Ising model on the lattice of corner-sharing octahedra: how to share the energy among clusters

The infinite lattice of corner-sharing octahedra consists of the integer points (x, y, z) with exactly one odd coordinate, with metric R² = x² + y² + z². Each site has a spin σ = ±1, and H = Σ J σᵢσⱼ, counting each pair once, with couplings labelled by symmetry class.

class | R² | example | pairs per site
1 | 2 | (1,0,0) to (0,1,0) | 4
2 | 4 | (0,1,0) to (2,1,0), ends share 2 class-1 neighbours | 2
2′ | 4 | (−1,0,0) to (1,0,0), ends share 4 class-1 neighbours | 1
3 | 6 | (2,1,0) to (0,0,1) | 8

Bound the ground-state energy per site, E₀, for (J₁, J₂, J₂′, J₃) = (−4, 2, −2, 1), (−3, 1, 1, 1) and (5, −2, 3, 2).

With spatial averages C = ⟨σᵢσⱼ⟩, the energy per site is E = 4J₁C₁ + 2J₂C₂ + J₂′C₂′ + 8J₃C₃. If a cluster's energy ε averages to E over its symmetry images, then E₀ ≥ min ε. Equal shares divide each coefficient by the number of such terms in the cluster. Optimized shares, from a linear program, move weight between terms that are congruent under the lattice's symmetries. Consistent marginals also allow differences of congruent products that are not in H, which average to zero too. Every bound is checked exactly on all states. The clusters need not be nested, and a site's letter also stands for its value.

sites | cluster | terms in C₁, C₂, C₂′, C₃ | states up to symmetry
8 | a (0,0,−1), b (2,0,−1), c (0,−1,0), d (2,−1,0), e (0,1,0), f (2,1,0), g (0,0,1), k (2,0,1) | 8, 4, 4, 8 | 34
9 | a (0,0,−1), b (2,0,−1), c (0,−1,0), d (2,−1,0), e (1,0,0), f (0,1,0), g (2,1,0), k (0,0,1), l (2,0,1) | 16, 4, 4, 8 | 68
12 | a (0,0,−1), b (2,0,−1), c (0,2,−1), d (2,2,−1), e (1,0,0), f (0,1,0), g (2,1,0), k (1,2,0), l (0,0,1), m (2,0,1), o (0,2,1), p (2,2,1) | 20, 10, 4, 16 | 354
13 | a (1,0,−2), b (0,0,−1), c (2,0,−1), d (1,−2,0), e (0,−1,0), f (2,−1,0), g (1,0,0), k (0,1,0), l (2,1,0), m (1,2,0), o (0,0,1), p (2,0,1), r (1,0,2) | 24, 8, 4, 24 | 756

The 8-site cluster can be checked by hand. The table below lists its states up to symmetry and a flip of all spins, with their sums of the terms in C₁, C₂, C₂′, C₃, and their energies.
For (−4, 2, −2, 1), equal shares for (C₁, C₂, C₂′, C₃) are (−2, 1, −1/2, 1), which gives ε₁ ≥ −30.
For (−3, 1, 1, 1), equal shares are (−3/2, 1/2, 1/4, 1), which gives ε₂ ≥ −21.
For (5, −2, 3, 2), equal shares are (5/2, −1, 3/4, 2), which gives ε₃ ≥ −37.

abcdefgk | sums of its terms | 2ε₁ | 4ε₂ | 4ε₃
++++++++ | 8, 4, 4, 8 | −12 | −4 | 140
+++++++− | 4, 2, 2, 4 | −6 | −2 | 70
++++++−− | 0, 4, 0, 0 | 8 | 8 | −16
+++++−+− | 4, 0, 0, 0 | −16 | −24 | 40
+++++−−+ | 0, 0, 0, 4 | 8 | 16 | 32
+++++−−− | 0, 2, −2, 0 | 6 | 2 | −14
++++−−−− | 0, 4, −4, 0 | 12 | 4 | −28
+++−+−++ | 0, 0, 4, 0 | −4 | 4 | 12
+++−+−+− | 4, −2, 2, −4 | −30 | −42 | 22
+++−+−−+ | −4, −2, 2, 4 | 18 | 38 | 6
+++−+−−− | 0, 0, 0, 0 | 0 | 0 | 0
+++−−+++ | 0, 0, 0, 0 | 0 | 0 | 0
+++−−++− | 0, −2, −2, 0 | −2 | −6 | 2
+++−−+−− | 0, 0, −4, 0 | 4 | −4 | −12
+++−−−++ | −4, 2, 2, −4 | 10 | 14 | −74
+++−−−+− | 0, 0, 0, −4 | −8 | −16 | −32
+++−−−−+ | −4, 0, 0, 0 | 16 | 24 | −40
++−−−−++ | −8, 4, 4, −8 | 20 | 28 | −148
+−+−+−+− | 8, −4, 4, −8 | −60 | −84 | 44
+−+−+−−+ | 0, −4, 0, 0 | −8 | −8 | 16
+−+−−+−+ | 0, −4, −4, 0 | −4 | −12 | 4
+−−+−++− | −8, −4, 4, 8 | 36 | 76 | 12

For (−4, 2, −2, 1), take σ = −1 only at (1,0,0), (0,1,0), (0,3,0), (0,0,1), (1,0,2), (0,0,3), with periods (2,0,2), (2,0,−2), (0,4,0) (12-site cell). Its moments (C₁, C₂, C₂′, C₃) are (1/3, −1/3, 1, −1/3), so E₀ ≤ −34/3. The table gives a lowest state of each cluster under equal shares, and its lower bounds. Gaps, in brackets, are relative to the ordering energy (a uniformly random configuration’s energy minus this one’s), 34/3. Consistent marginals gain nothing over optimized shares on these clusters. An entry “same” repeats the bound to its left.

sites | lowest state | equal | optimized
8 | +−+−+−+− | −30 (165%) | same
9 | +−+−++−+− | −22 (94%) | −34/3
12 | +++−++−−+++− | −66/5 (16%) | −34/3
13 | ++−++−−+−++−+ | −14 (24%) | −34/3

So E₀ = −34/3. On 9 sites equal shares pick +−+−++−+−, which, averaged over the cluster's symmetries, gives ⟨ae⟩ = 0 but ⟨ac⟩ = 1, although these are congruent.

For (−3, 1, 1, 1), take σ = −1 only at (1,0,0), (0,1,0), (0,0,1), (1,0,2), (0,3,2), (0,0,3), with periods (2,0,2), (2,0,−2), (0,4,0) (12-site cell). Its moments are (1/3, −1/3, 1/3, −1/3), so E₀ ≤ −7. Gaps, in brackets, are relative to the ordering energy, 7. Consistent marginals gain nothing over optimized shares on these clusters.

sites | lowest state | equal | optimized
8 | +−+−+−+− | −21 (200%) | same
9 | +−+−++−+− | −15 (114%) | −7
12 | +++−++−−+−−− | −46/5 (31%) | −23/3 (9.5%)
13 | ++−++−−+−++−+ | −23/3 (9.5%) | −7

So E₀ = −7.

For (5, −2, 3, 2), take σ = −1 only at (1,0,0), (0,0,1), (1,0,2), with periods (2,0,0), (0,2,0), (0,0,4) (6-site cell). Its moments are (−1/3, 1, 1/3, −1/3), so E₀ ≤ −15. Gaps, in brackets, are relative to the ordering energy, 15. Consistent marginals gain nothing over optimized shares on these clusters.

sites | lowest state | equal | optimized
8 | ++−−−−++ | −37 (147%) | same
9 | ++−−+−−++ | −27 (80%) | −15
12 | ++++−−−−++++ | −29 (93%) | −17 (13%)
13 | ++++−−+−−+−−+ | −16 (6.7%) | −15

So E₀ = −15.

The linear programs for the two largest clusters took 0.1 s on 12 sites and 0.2 s on 13 sites.